Ground-state bootstrap of three planar rotors with ferromagnetic coupling

The angles φⱼ have period 2π, and nⱼ = −i ∂/∂φⱼ has no cut-off. H = 2n₁² + n₂² + n₃² + V, with
  V = −4 cos 2φ₁ − 3 cos(φ₁ − φ₂) − 4 cos 2φ₂ − 3 cos(φ₂ − φ₃) − 4 cos 2φ₃.
Bound the ground energy E₀ on both sides.

Bounds are rounded outwards (lower ones down, upper ones up). Gaps and growth factors come from the printed numbers.

The ground state is invariant under (φ₁, φ₂, φ₃) → (−φ₁, −φ₂, −φ₃) and (φ₁, φ₂, φ₃) → (φ₁ + π, φ₂ + π, φ₃ + π). For an angle θ, write i[H, θ] = 2κm with [θ, m] = i, and V′ = i[m, V]. The stationarity of m sin tθ is the recursion 2κt⟨m cos tθ m⟩ = ⟨V′ sin tθ⟩ − ½κt³⟨cos tθ⟩. For instance, at t = 1:
  θ = 2φ₁: κ = 8, m = 0.5n₁, V′ = 4 sin 2φ₁ + 1.5 sin(φ₁ − φ₂)
    ⟨m cos θ m⟩ = (8 − 16⟨cos 2φ₁⟩ + 3⟨cos(φ₁ + φ₂)⟩ − 8⟨cos 4φ₁⟩ − 3⟨cos(3φ₁ − φ₂)⟩)/64
  θ = φ₁ − φ₂: κ = 3, m = (2n₁ − n₂)/3, V′ = (16 sin 2φ₁ + 9 sin(φ₁ − φ₂) − 8 sin 2φ₂ − 3 sin(φ₂ − φ₃))/3
    ⟨m cos θ m⟩ = (9 + 24⟨cos(φ₁ + φ₂)⟩ + 3⟨cos(φ₁ − φ₃)⟩ − 9⟨cos(φ₁ − φ₂)⟩ − 16⟨cos(3φ₁ − φ₂)⟩ − 9⟨cos(2φ₁ − 2φ₂)⟩ − 3⟨cos(φ₁ − 2φ₂ + φ₃)⟩ − 8⟨cos(φ₁ − 3φ₂)⟩)/36
  θ = 2φ₂: κ = 4, m = 0.5n₂, V′ = −1.5 sin(φ₁ − φ₂) + 4 sin 2φ₂ + 1.5 sin(φ₂ − φ₃)
    ⟨m cos θ m⟩ = (8 + 3⟨cos(φ₁ + φ₂)⟩ − 8⟨cos 2φ₂⟩ + 3⟨cos(φ₂ + φ₃)⟩ − 3⟨cos(φ₁ − 3φ₂)⟩ − 8⟨cos 4φ₂⟩ − 3⟨cos(3φ₂ − φ₃)⟩)/32

For a real periodic F, H is the local energy ε = (H exp F)/exp F plus a positive form in the operators ∂ⱼ − ∂ⱼF. Take
  F = 0.4 cos 2φ₁ + 0.2 cos(φ₁ − φ₂) + 0.6 cos 2φ₂ + 0.3 cos(φ₂ − φ₃) + 0.6 cos 2φ₃
  ∂₁F = −0.8 sin 2φ₁ − 0.2 sin(φ₁ − φ₂)
  ∂₂F = 0.2 sin(φ₁ − φ₂) − 1.2 sin 2φ₂ − 0.3 sin(φ₂ − φ₃)
  ∂₃F = 0.3 sin(φ₂ − φ₃) − 1.2 sin 2φ₃
  ε = −2.23 − 0.8 cos 2φ₁ − 0.56 cos(φ₁ + φ₂) − 0.06 cos(φ₁ − φ₃) − 2.4 cos(φ₁ − φ₂) − 1.6 cos 2φ₂ − 0.72 cos(φ₂ + φ₃) − 2.4 cos(φ₂ − φ₃) − 1.6 cos 2φ₃ + 0.64 cos 4φ₁ + 0.32 cos(3φ₁ − φ₂) + 0.06 cos(2φ₁ − 2φ₂) + 0.06 cos(φ₁ − 2φ₂ + φ₃) + 0.24 cos(φ₁ − 3φ₂) + 0.72 cos 4φ₂ + 0.36 cos(3φ₂ − φ₃) + 0.09 cos(2φ₂ − 2φ₃) + 0.36 cos(φ₂ − 3φ₃) + 0.72 cos 4φ₃
A sum of squares proves ε ≥ −10.1, so E₀ ≥ −10.1.

At level L, an operator O combines products of up to L of V's exponentials, and of up to L − 1 with one nⱼ. Every state has ⟨O†O⟩ ≥ 0, and the ground state is stationary and has ⟨O†[H, O]⟩ ≥ 0 too. The least and greatest ⟨H⟩ that they allow bound E₀, by exactly checked semidefinite duals. The gap is from the lower bound to the best trial energy, relative to the energy gained from V, −E₀ ≈ 8.30.

L | operators | lower, from ⟨O†O⟩ alone | lower | upper | gap | seconds
1 | 14 | −9.21 | −9.04 | none | 0.090 | 0.08
2 | 86 | −8.323 | −8.309 | 0.81 | 0.0014 | 28

Trial states give E₀ ≤ −8.249 (a product state) and E₀ ≤ −8.297 (all |nⱼ| ≤ 9). With constraints left out at level 2:

restriction | lower | distance from the best trial energy grows by
no new operator uses 2φ₁ | −8.347 | ×4.2
no new operator uses φ₁ − φ₂ | −8.363 | ×5.5
no new operator uses 2φ₂ | −8.327 | ×2.5

The constraints bound other means too. The last two columns are uncertified.

mean of | certified at level 2, with ⟨H⟩ ≤ the trial energy | an optimum of ⟨O†O⟩ ≥ 0 at level 1 | product state
cos(φ₁ − φ₂) | [0.778, 0.799] | 0.80 | 0.78
cos(φ₂ − φ₃) | [0.8322, 0.8413] | 0.84 | 0.83
cos 2φ₁ | [0.534, 0.548] | 0.59 | 0.55
cos 2φ₂ | [0.6919, 0.6984] | 0.66 | 0.70

Second-order perturbation theory gives −8.750, which is provably too low. The harmonic approximation min V + ½Σω, with min V ≈ −18 and ω ≈ 5.81, 6.79, 8.84, gives −7.28, which is provably too high.